The low levels of BeHe₂H⁸⁺ as a piece of the triangular lattice

Nuclei 1–4, of charges 2, 2, 1, 4, are fixed in the xy plane at (0,1), (1,0), (2,1) and (4,1), with x in units of 0.5 and y in units of 0.5√3. An electron in ℝ³, at distances r₁, …, r₄ from them, has H = −½Δ − 2/r₁ − 2/r₂ − 1/r₃ − 4/r₄ in atomic units. Which levels lie below −4.805, and in what order?

Bounds are rounded outwards (lower ones down, upper ones up). Gaps come from the printed bounds.

The point group is Cs, and no two sites are equivalent. Its 2 symmetry sectors are named here by a function that belongs to each, about the centroid, (s) being the invariant one. The second level of (s) is called 2(s). One s orbital on each of the 4 sites spans 4×(s), and the 12 p orbitals span 8×(s) and 4×(z).

The table gives the distances Rᵢⱼ and, from their unrounded values, the potential of the other charges Zⱼ and ⟨H⟩ (rounded up) in each nucleus's own 1s orbital.
site | to 1 | to 2 | to 3 | to 4 | Σ Zⱼ/Rᵢⱼ | 1s energy
1 | 0 | 1 | 1 | 2 | 5.00 | −6.83
2 | 1 | 0 | 1 | 1.73 | 5.31 | −7.13
3 | 1 | 1 | 0 | 1 | 8.00 | −6.33
4 | 2 | 1.73 | 1 | 0 | 3.15 | −11.1

By Birman–Schwinger, the levels below −(3.1)²/2 are as many as the eigenvalues above 3.1 of Σ ZᵢPᵢₙ/n, where Zᵢ is site i's charge and Pᵢₙ projects on its shell n of Sturmians (hydrogen orbitals with exponent 3.1) in the inner product of −½Δ + 4.805. Past shell N, replacing 1/n by 0 can only lower that count, and by 1/(N+1) only raise it. The larger count is finite once 9/(N+1) < 3.1, from N = 2 on. Interval arithmetic gives these numbers of levels in each sector, and of states in all:
N | (s) | (z) | states | time
2 | 2–12 | 0–4 | 2–16 | 20 ms
3 | 2–6 | 0–1 | 2–7 | 30 ms
4 | 3–5 | 0–1 | 3–6 | 30 ms
6 | 4 | 1 | 5 | 90 ms
So exactly 5 states, not counting spin, lie below −4.805.

Moving the exponent from 3.1 until a count changes encloses each level E.
level | N=4 (0.3 s) | N=6 (0.4 s) | N=10 (3.9 s) | functions | last gap/(−E)
1(s) | [−12.8, −9.4] | [−11.9, −10.3] | [−11.38, −10.95] | 880 | 4%
2(s) | [−8.20, −7.27] | [−8.03, −7.80] | [−7.972, −7.917] | 880 | 0.7%
3(s) | [−6.34, −5.19] | [−5.95, −5.62] | [−5.836, −5.772] | 880 | 1%
4(s) | [−6.16, −4.45] | [−5.87, −5.42] | [−5.76, −5.64] | 880 | 2%
1(z) | [−5.25, −4.75] | [−5.128, −5.033] | [−5.105, −5.091] | 660 | 0.3%
Of 4 pairs of levels in different sectors, these columns order 2, 4 and 4. N = 10 proves 1(s) < 2(s) < 3(s) < 4(s) < 1(z). For the ground level, the first table's −11.1 is a better ceiling.

The first excitation, to 2(s), costs between 3.12 and 3.47.

With all lengths times 0.5, N = 10 gives 1(s) in [−14.936, −14.849], 2(s) in [−11.259, −11.183], 3(s) in [−7.572, −7.557], 4(s) in [−5.872, −5.860] and 1(z) in [−7.0005, −6.9962]. So on the way 4(s) crosses 1(z).